Ising diamond chain, with J₁, J₂, J₃, J₄, J₅, J₆ and h

Each cell of an infinite diamond chain has spins a, b and c, each ±1. A prime marks a spin of the previous cell. The energy is the sum over cells of w = J₁bc + J₂(ab + ac′) + J₃(ac + ab′) + J₄aa′ + J₅(bb′ + cc′) + J₆aa′b′c′ − h(a + b + c). Bound the least energy per cell, E₀, over all sequences, for (J₁, J₂, J₃, J₄, J₅, J₆, h) = (−2, 2, 2, 1, 1, 2, 2), (2, 3, 3, 3, 2, 1, 1) and (3, −3, 2, 1, −1, 1, 3).

A sequence is a walk v → v′ on 8 states, the last cell, and w(x) is the cost of appending x. For any function u, u(v′) − u(v) telescopes, so E₀ ≥ min [w + u(v′) − u(v)] over all steps. Any cycle's mean cost is an upper bound, and the best u reaches the minimum mean cycle.

For (−2, 2, 2, 1, 1, 2, 2), no step is cheaper than appending −++ to +++, so E₀ ≥ −2 − 4 − 4 − 1 + 2 − 2 − 2 = −13. Howard's policy iteration chooses one step p from each state, at first the cheapest. It keeps the best cycle, reroutes the states that miss it, and solves u(v) = w − (cycle mean) + u(v′) along p. The next round takes the steps of least w + u(v′). The table gives each round's p, after rerouting, and its u.

v | w(+++) | w(++−) | w(+−+) | w(+−−) | w(−++) | w(−+−) | w(−−+) | w(−−−) | p₁ | u₁ | p₂ | u₂ | p₃ | u₃
+++ | 5 | 7 | 7 | 1 | −13 | −3 | −3 | −1 | −++ | −6 | −++ | −6 | −++ | 0
++− | −5 | 1 | −3 | −5 | −7 | 7 | 3 | 9 | −++ | 0 | +++ | −4 | +++ | 10/3
+−+ | −5 | −3 | 1 | −5 | −7 | 3 | 7 | 9 | −++ | 0 | +++ | −4 | +++ | 10/3
+−− | −7 | −1 | −1 | −3 | −9 | 5 | 5 | 11 | −++ | −2 | +++ | −6 | +++ | 4/3
−++ | −1 | 1 | 1 | −5 | −7 | 3 | 3 | 5 | −++ | 0 | −++ | 0 | +−− | 14/3
−+− | −3 | 3 | −1 | −3 | −9 | 5 | 1 | 7 | −++ | −2 | −++ | −2 | −++ | 4
−−+ | −3 | −1 | 3 | −3 | −9 | 1 | 5 | 7 | −++ | −2 | −++ | −2 | −++ | 4
−−− | −13 | −7 | −7 | −9 | −3 | 11 | 11 | 17 | +++ | −12 | +++ | −12 | +++ | −14/3

Gaps are relative to the full range of the energy per cell, from the minimum to the maximum mean cycle, 76/3.
Round 1: repeating (−++) gives E₀ ≤ −7. A worst step, ++− → +++, gives E₀ ≥ −5 − 6 = −11, a gap of 16%.
Round 2: repeating (−++) gives E₀ ≤ −7. The worst step, −++ → +−−, gives E₀ ≥ −5 − 6 = −11, a gap of 16%.
Round 3: repeating (−++ +−− +++) gives E₀ ≤ −25/3. Take u = u₃. Then no excess Δ = w + u(v′) − u(v) + 25/3 is negative:

v | u | Δ(+++) | Δ(++−) | Δ(+−+) | Δ(+−−) | Δ(−++) | Δ(−+−) | Δ(−−+) | Δ(−−−)
+++ | 0 | 40/3 | 56/3 | 56/3 | 32/3 | 0 | 28/3 | 28/3 | 8/3
++− | 10/3 | 0 | 28/3 | 16/3 | 4/3 | 8/3 | 16 | 12 | 28/3
+−+ | 10/3 | 0 | 16/3 | 28/3 | 4/3 | 8/3 | 12 | 16 | 28/3
+−− | 4/3 | 0 | 28/3 | 28/3 | 16/3 | 8/3 | 16 | 16 | 40/3
−++ | 14/3 | 8/3 | 8 | 8 | 0 | 4/3 | 32/3 | 32/3 | 4
−+− | 4 | 4/3 | 32/3 | 20/3 | 8/3 | 0 | 40/3 | 28/3 | 20/3
−−+ | 4 | 4/3 | 20/3 | 32/3 | 8/3 | 0 | 28/3 | 40/3 | 20/3
−−− | −14/3 | 0 | 28/3 | 28/3 | 16/3 | 44/3 | 28 | 28 | 76/3

Δ vanishes along +−− → +++ → −++ → +−−, which repeats (+++ −++ +−−), so E₀ = (3J₁ − 2J₂ − 2J₃ − J₄ − 2J₅ − J₆ − 3h)/3 = −25/3. No other cycle ties. A cheapest fault, …(+++ −++ +−−) +++ −++ −++ +−− (+++ −++ +−−)…, pays 4/3 on −++ → −++. Now vary h ≥ 0 alone. As E₀ is concave, certificates at the crossings and limits (not shown) prove the whole table.

a ground state | E₀ | range
(+++ −−−) | −7 | 0 ≤ h ≤ 2/3
(+++ −++ +−−) | (−19 − 3h)/3 | 2/3 ≤ h ≤ 10/3
(+++ −++) | −3 − 2h | 10/3 ≤ h ≤ 14
(+++) | 11 − 3h | h ≥ 14

For (2, 3, 3, 3, 2, 1, 1), no step is cheaper than appending ++− to −−−, so E₀ ≥ −2 − 6 − 3 − 1 − 1 = −13.

v | w(+++) | w(++−) | w(+−+) | w(+−−) | w(−++) | w(−+−) | w(−−+) | w(−−−) | p₁ | u₁ | p₂ | u₂ | p₃ | u₃
+++ | 19 | 7 | 7 | 3 | −11 | −11 | −11 | −3 | −++ | −4 | −−+ | −4 | −−+ | −4
++− | 7 | 3 | −5 | −1 | −7 | 1 | −7 | 9 | −++ | 0 | −−+ | 0 | −−+ | 0
+−+ | 7 | −5 | 3 | −1 | −7 | −7 | 1 | 9 | −++ | 0 | ++− | 3 | ++− | 3
+−− | −1 | −5 | −5 | −1 | −7 | 1 | 1 | 17 | −++ | 0 | −++ | 8 | +++ | 3
−++ | 11 | −1 | −1 | −5 | −3 | −3 | −3 | 5 | +−− | 1 | −+− | 7 | −−+ | 4
−+− | 3 | −1 | −9 | −5 | −3 | 5 | −3 | 13 | +−+ | −3 | +−+ | 2 | +−+ | 2
−−+ | 3 | −9 | −1 | −5 | −3 | −3 | 5 | 13 | ++− | −3 | ++− | −1 | ++− | −1
−−− | −9 | −13 | −13 | −9 | 1 | 9 | 9 | 25 | ++− | −7 | ++− | −5 | ++− | −5

Gaps are relative to the full range, 33.
Round 1: repeating (−++ +−−) gives E₀ ≤ −6. A worst step, +++ → −+−, gives E₀ ≥ −11 − 3 + 4 = −10, a gap of 12%.
Round 2: repeating (−−+ ++−) gives E₀ ≤ −8. A worst step, +−− → +++, gives E₀ ≥ −1 − 4 − 8 = −13, a gap of 15%.
Round 3: repeating (−−+ ++−) gives E₀ ≤ −8. Take u = u₃. Then no excess Δ = w + u(v′) − u(v) + 8 is negative:

v | u | Δ(+++) | Δ(++−) | Δ(+−+) | Δ(+−−) | Δ(−++) | Δ(−+−) | Δ(−−+) | Δ(−−−)
+++ | −4 | 27 | 19 | 22 | 18 | 5 | 3 | 0 | 4
++− | 0 | 11 | 11 | 6 | 10 | 5 | 11 | 0 | 12
+−+ | 3 | 8 | 0 | 11 | 7 | 2 | 0 | 5 | 9
+−− | 3 | 0 | 0 | 3 | 7 | 2 | 8 | 5 | 17
−++ | 4 | 11 | 3 | 6 | 2 | 5 | 3 | 0 | 4
−+− | 2 | 5 | 5 | 0 | 4 | 7 | 13 | 2 | 14
−−+ | −1 | 8 | 0 | 11 | 7 | 10 | 8 | 13 | 17
−−− | −5 | 0 | 0 | 3 | 7 | 18 | 24 | 21 | 33

Δ vanishes along −−+ → ++− → −−+, which repeats (++− −−+), so E₀ = 2J₂ + J₆ − J₁ − 2J₃ − J₄ − 2J₅ = −8. The only other such cycle, (+−+ −+−), shares no state with it, so there is no residual entropy. Now vary h ≥ 0 alone.

a ground state | E₀ | range
(++− −−+) | −8 | 0 ≤ h ≤ 10/3
(+++ −++ +−−) | (−14 − 3h)/3 | 10/3 ≤ h ≤ 20/3
(+++ −++) | 2 − 2h | 20/3 ≤ h ≤ 20
(+++) | 22 − 3h | h ≥ 20

For (3, −3, 2, 1, −1, 1, 3), no step is cheaper than appending ++− to +−+, so E₀ ≥ −3 − 6 − 4 + 1 + 2 − 1 − 3 = −14.

v | w(+++) | w(++−) | w(+−+) | w(+−−) | w(−++) | w(−+−) | w(−−+) | w(−−−) | p₁ | u₁ | p₂ | u₂ | p₃ | u₃
+++ | −8 | −10 | 0 | 10 | −2 | 4 | −6 | 12 | ++− | −2 | −−+ | 2 | ++− | 1
++− | −2 | −8 | 6 | 12 | −4 | −2 | −8 | 6 | ++− | 0 | −−+ | 0 | −−+ | 0
+−+ | −12 | −14 | −8 | 2 | 6 | 12 | −2 | 16 | ++− | −6 | ++− | −3 | ++− | −3
+−− | −2 | −8 | 2 | 8 | 0 | 2 | −8 | 6 | ++− | 0 | −−+ | 0 | −−+ | 0
−++ | −12 | −14 | −4 | 6 | 2 | 8 | −2 | 16 | ++− | −6 | ++− | −3 | ++− | −3
−+− | −2 | −8 | 6 | 12 | −4 | −2 | −8 | 6 | ++− | 0 | −−+ | 0 | −−+ | 0
−−+ | −12 | −14 | −8 | 2 | 6 | 12 | −2 | 16 | ++− | −6 | ++− | −3 | ++− | −3
−−− | −6 | −12 | −2 | 4 | 4 | 6 | −4 | 10 | ++− | −4 | ++− | −1 | ++− | −1

Gaps are relative to the full range, 21.
Round 1: repeating (++−) gives E₀ ≤ −8. A worst step, ++− → −−+, gives E₀ ≥ −8 − 6 = −14, a gap of 29%.
Round 2: repeating (−−+ ++−) gives E₀ ≤ −11. The worst step, +++ → ++−, gives E₀ ≥ −10 − 2 = −12, a gap of 4.8%.
Round 3: repeating (−−+ ++−) gives E₀ ≤ −11. Take u = u₃. Then no excess Δ = w + u(v′) − u(v) + 11 is negative:

v | u | Δ(+++) | Δ(++−) | Δ(+−+) | Δ(+−−) | Δ(−++) | Δ(−+−) | Δ(−−+) | Δ(−−−)
+++ | 1 | 3 | 0 | 7 | 20 | 5 | 14 | 1 | 21
++− | 0 | 10 | 3 | 14 | 23 | 4 | 9 | 0 | 16
+−+ | −3 | 3 | 0 | 3 | 16 | 17 | 26 | 9 | 29
+−− | 0 | 10 | 3 | 10 | 19 | 8 | 13 | 0 | 16
−++ | −3 | 3 | 0 | 7 | 20 | 13 | 22 | 9 | 29
−+− | 0 | 10 | 3 | 14 | 23 | 4 | 9 | 0 | 16
−−+ | −3 | 3 | 0 | 3 | 16 | 17 | 26 | 9 | 29
−−− | −1 | 7 | 0 | 7 | 16 | 13 | 18 | 5 | 21

Δ vanishes along −−+ → ++− → −−+, which repeats (++− −−+), so E₀ = 2J₂ + J₆ − J₁ − 2J₃ − J₄ − 2J₅ = −11. No other cycle ties. A cheapest fault, …(++− −−+) +++ ++− −−+ (++− −−+)…, pays 3 on −−+ → +++. Now vary J₂ alone.

a ground state | E₀ | range
(++− −−+) | 2J₂ − 5 | J₂ ≤ −3/2
(++−) | −8 | −3/2 ≤ J₂ ≤ 2
(−++) | −4 − 2J₂ | J₂ ≥ 2